The three lowest ¹P° levels of Li⁺, with the repulsion screened at κ = 1.5

Two electrons move in continuous space around a fixed nucleus of charge 3. In atomic units,
H = p₁²/2 + p₂²/2 − 3/r₁ − 3/r₂ + exp(−1.5r₁₂)/r₁₂.
The ¹P° sector has L = 1, odd parity and symmetry in the positions of 1 and 2. Its continuum starts at E∞ = −4.5, the 1s energy of Li²⁺. Enclose its lowest levels E₁ ≤ E₂ ≤ E₃, relative to the binding energies Bₖ = E∞ − Eₖ, taking the bound on E₄ from a homotopy.

Bounds and the final ranges are rounded outwards (lower ends down, upper ends up), but Ritz values along the path to the nearest. Gaps, shortfalls and margins come from the printed numbers, unless stated otherwise.

The start. Dropping exp(−1.5r₁₂)/r₁₂ leaves the hydrogenic H(0), whose lowest ¹P° levels are at least −5.6250 (1s2p), −5.0000 (1s3p), −4.7813 (1s4p), −4.6800 (1s5p), −4.6250 (1s6p), −4.5919 (1s7p), −4.5704 (1s8p), −4.5556 (1s9p) and −4.5450 (1s10p).

The homotopy. H(t) = H(0) + t × exp(−1.5r₁₂)/r₁₂ increases with t, so a lower bound on a level holds for all later t. Each step picks a t at which level j is still under the known bound ρ on level j + 1, and bounds level j by Temple's inequality, Eⱼ ≥ ⟨H⟩ − σ²/(ρ − ⟨H⟩), for a function of 161 terms with variance σ². It starts from H(0)'s level 7, and rounds each bound down:
t | known | ⟨H(t)⟩ | σ² | new
1 | E₇ ≥ −4.5704 | −4.58871 | 6.33e-6 | E₆ ≥ −4.5891
1 | E₆ ≥ −4.5891 | −4.61522 | 1.35e-4 | E₅ ≥ −4.6204
1 | E₅ ≥ −4.6204 | −4.65835 | 5.14e-4 | E₄ ≥ −4.6719
So the index falls from 7 to 4, and that level's Ritz value at t = 1 is −4.6718.

The lowest Ritz values along the path, in the homotopy's space of 161 terms:
t | E₁ | E₂ | E₃ | E₄ | E₅
0 | −5.6250 | −5.0000 | −4.7813 | −4.6800 | −4.6250
0.25 | −5.5828 | −4.9891 | −4.7768 | −4.6778 | −4.6237
0.5 | −5.5455 | −4.9791 | −4.7727 | −4.6756 | −4.6225
0.75 | −5.5122 | −4.9697 | −4.7687 | −4.6736 | −4.6213
1 | −5.4826 | −4.9611 | −4.7651 | −4.6718 | −4.6202

Temple and Lehmann. Take the bound on E₄ as ρ = −4.6719. No level lies between E₃ and ρ, so (H − E₃)(H + 4.6719) ≥ 0. Any ψ with ⟨H⟩ < −4.6719 and variance σ² then gives E₃ ≥ ⟨H⟩ − σ²/(−4.6719 − ⟨H⟩). Temple's bound uses the third Rayleigh–Ritz function, and Lehmann's the function that maximizes the right-hand side, among
ψ = [w₂P(Ω) + w₁P(Ω − 2)] exp(−3r₁ − 0.65r₂) + w₂P(Ω − 2) exp(−4.5r₁ − 4.5r₂) + (1 ↔ 2),
where wⱼ = xⱼ + iyⱼ, and each P(n) is any polynomial of degree n in r₁, r₂, r₁₂ (absent for n < 0). The table gives the Ritz upper bound, that function's variance, the two lower bounds, and the gap from Lehmann to Ritz.
Ω | terms | Ritz | σ² | Temple | Lehmann | gap/B₃ | seconds
1 | 4 | −0.44 | 7.63 | – | – | – | 0.01
2 | 12 | −4.761 | 0.0114 | −4.89 | −4.837 | 0.29 | 0.03
3 | 28 | −4.764 | 0.0109 | −4.89 | −4.781 | 0.064 | 0.06
4 | 55 | −4.7649 | 0.00344 | −4.802 | −4.7667 | 0.0068 | 0.1
5 | 96 | −4.76507 | 6.43e-4 | −4.7720 | −4.76535 | 0.0011 | 0.4
6 | 154 | −4.765087 | 8.94e-5 | −4.76605 | −4.76524 | 5.8e-4 | 1
Up to Ω = 1 the Ritz value exceeds −4.6719, so no lower bound is given. Interval arithmetic certifies −4.76524 ≤ E₃ ≤ −4.765087, and the upper bound gives the scale B₃ ≈ 0.2651.

A certificate of 10 terms:
ψ = (1 + 0.067r₁₂ − 0.33r₂² − 0.013r₁₂² + 0.052r₂³ + 0.00072r₁₂³) w₂ exp(−3r₁ − 0.65r₂) + (0.073 − 0.053r₂ + 0.033r₁₂) w₁ exp(−3r₁ − 0.65r₂) + (1.5r₁₂) w₂ exp(−4.5r₁ − 4.5r₂) + (1 ↔ 2)
has ⟨H⟩ ≈ −4.7449 and σ² ≈ 0.00270. Subtracting 0.00270/0.073 gives E₃ ≥ −4.782, which is 0.064 B₃ short of the upper bound. Refitting without each term in turn, with unrounded coefficients, multiplies the shortfall by 3.7, 1.1, 6.8, 1.1, 9.2, 1.0, 1.1, 1.1, 1.0, 1.2. With so few terms the bound is still weaker than H(0)'s −4.7813.

Uncertified moments of three trial functions for E₃, where a cusp is the mean logarithmic slope of ψ at contact:
function | Ritz, Ω = 2 | Lehmann, Ω = 2 | Ritz, Ω = 6
⟨r₁⟩ = ⟨r₂⟩ | 4.737 | 4.804 | 4.320
⟨r₁₂⟩ | 8.987 | 9.119 | 8.156
⟨1/r₁₂⟩ | 0.1558 | 0.1293 | 0.1771
cusp in r₁ (Kato's value: −3) | −2.997 | −2.999 | −3.000

Level 2. The lower bound on E₃, rounded down, now serves as ρ = −4.766, with
ψ = [w₂P(Ω) + w₁P(Ω − 2)] exp(−3r₁ − 1.5r₂) + w₂P(Ω − 2) exp(−4.5r₁ − 4.5r₂) + (1 ↔ 2).
Ω | terms | Ritz | σ² | Temple | Lehmann | gap/B₂ | seconds
1 | 4 | −4.45 | 1.49 | – | – | – | 0.02
2 | 12 | −4.909 | 0.234 | −6.6 | −5.31 | 0.87 | 0.05
3 | 28 | −4.954 | 0.0489 | −5.22 | −4.979 | 0.054 | 0.09
4 | 55 | −4.9604 | 0.00753 | −5.000 | −4.9626 | 0.0048 | 0.2
5 | 96 | −4.96105 | 8.25e-4 | −4.9653 | −4.96124 | 4.1e-4 | 0.5
6 | 154 | −4.961108 | 6.56e-5 | −4.96145 | −4.961122 | 3.0e-5 | 0.9
Up to Ω = 1 the Ritz value exceeds −4.766, so no lower bound is given. At Ω = 2, by the unrounded values, Lehmann gives up about 0.011 in ⟨H⟩ to cut σ² from 0.234 to 0.0535. So −4.961122 ≤ E₂ ≤ −4.961108, and the upper bound gives the scale B₂ ≈ 0.4611.

A certificate of 9 terms:
ψ = (1 − 0.24r₂ + 0.41r₁₂ + 0.42r₂² + 0.0018r₁r₁₂ − 0.17r₁₂² − 0.24r₂³ − 0.066r₂²r₁₂ + 0.064r₂r₁₂²) w₂ exp(−3r₁ − 1.5r₂) + (1 ↔ 2)
has ⟨H⟩ ≈ −4.9433 and σ² ≈ 0.00988. Subtracting 0.00988/0.1773 gives E₂ ≥ −5.000, which is 0.084 B₂ short of the upper bound. Refitted without each term in turn, the shortfall grows by factors of 8.2, 1.2, 4.2, 2.0, 1.0, 2.6, 5.4, 1.2, 1.4.

What mattered for E₂. With the space at Ω = 5 restricted in one way at a time, the unrounded bounds lie this far from the unrounded Ritz value at Ω = 6, in units of B₂:
restriction | terms | Ritz above | Lehmann below
full space | 96 | 1.1e-4 | 2.7e-4
without exp(−4.5r₁ − 4.5r₂) | 76 | 3.5e-4 | 0.0014
no r₁₂ in P | 41 | 0.0023 | 0.11
even powers of r₁₂ in P | 60 | 7.6e-4 | 0.091
P linear in r₁₂ | 68 | 2.4e-4 | 0.025
P quadratic in r₁₂ | 84 | 1.2e-4 | 0.0024
only the factor w₂ | 76 | 1.5e-4 | 3.2e-4

Level 1. The lower bound on E₂, rounded down, now serves as ρ = −4.962, with
ψ = [w₂P(Ω) + w₁P(Ω − 2)] exp(−3r₁ − 2.2r₂) + w₂P(Ω − 2) exp(−4.5r₁ − 4.5r₂) + (1 ↔ 2).
Ω | terms | Ritz | σ² | Temple | Lehmann | gap/B₁ | seconds
0 | 1 | −4.9853 | 2.13 | −97 | −97 | 94 | 0.01
1 | 4 | −5.4196 | 0.308 | −6.10 | −5.75 | 0.34 | 0.01
2 | 12 | −5.4770 | 0.0583 | −5.60 | −5.494 | 0.017 | 0.03
3 | 28 | −5.4822 | 0.00663 | −5.495 | −5.4836 | 0.0014 | 0.07
4 | 55 | −5.48256 | 4.29e-4 | −5.48339 | −5.48268 | 1.2e-4 | 0.3
5 | 96 | −5.482578 | 2.82e-5 | −5.482633 | −5.482592 | 1.4e-5 | 0.4
6 | 154 | −5.4825793 | 1.72e-6 | −5.4825827 | −5.4825807 | 1.4e-6 | 1
At Ω = 2, by the unrounded values, Lehmann gives up about 0.0076 in ⟨H⟩ to cut σ² from 0.0583 to 0.0120. So −5.4825807 ≤ E₁ ≤ −5.4825793, and the upper bound gives the scale B₁ ≈ 0.9826.

A certificate of 8 terms:
ψ = (1 + 1.5r₂ + 0.23r₁₂ − 0.59r₁r₂ + 0.57r₁r₁₂ + 0.52r₂³ + 0.29r₁r₂r₁₂ − 0.28r₁r₁₂²) w₂ exp(−3r₁ − 2.2r₂) + (1 ↔ 2)
has ⟨H⟩ ≈ −5.4808 and σ² ≈ 0.00758. Subtracting 0.00758/0.5188 gives E₁ ≥ −5.496, which is 0.014 B₁ short of the upper bound. Refitted without each term in turn, the shortfall grows by factors of 16, 9.7, 2.0, 3.0, 2.9, 13, 2.0, 2.3.

Where the slack in E₁ is. By quadrature, each range of the larger distance holds these shares of the Ritz function's probability and variance:
max(r₁, r₂) | probability at Ω = 5 | σ² at Ω = 2 | σ² at Ω = 5
below 0.2 | < 0.1% | 11.7% | 22.0%
0.2 to 0.6 | 1.2% | 44.8% | 23.6%
0.6 to 2 | 57.5% | 31.0% | 33.8%
2 to 5 | 41.0% | 12.3% | 16.6%
above 5 | 0.3% | 0.2% | 4.0%

What the starting level buys:
start at t = 0 | steps in t | E₄ ≥ | margin over E₃'s upper bound, in B₃
E₄ ≥ −4.68 | none | −4.68 | 0.32
E₅ ≥ −4.625 | 1 | −4.6721 | 0.35
E₆ ≥ −4.5919 | 1, 1 | −4.672 | 0.35
E₇ ≥ −4.5704 | 1, 1, 1 | −4.6719 | 0.35
E₈ ≥ −4.5556 | 1, 1, 1, 1 | −4.6719 | 0.35
E₉ ≥ −4.545 | 1, 1, 1, 1, 1 | −4.6719 | 0.35

What follows. One unit of energy is about 27.211 eV, and the approximate values come from the lower ends. The last 2 columns show how far each lower bound falls short of the best upper one, divided by that level's scale.
k | Bₖ | ≈ Bₖ in eV | H(0) | Lehmann
1 | 0.9825793 to 0.9825807 | 26.7 | 0.14 | 1.4e-6
2 | 0.461108 to 0.461122 | 12.5 | 0.084 | 3.0e-5
3 | 0.265087 to 0.265240 | 7.21 | 0.061 | 5.8e-4
The fourth ¹P° level is bound by at most 0.18.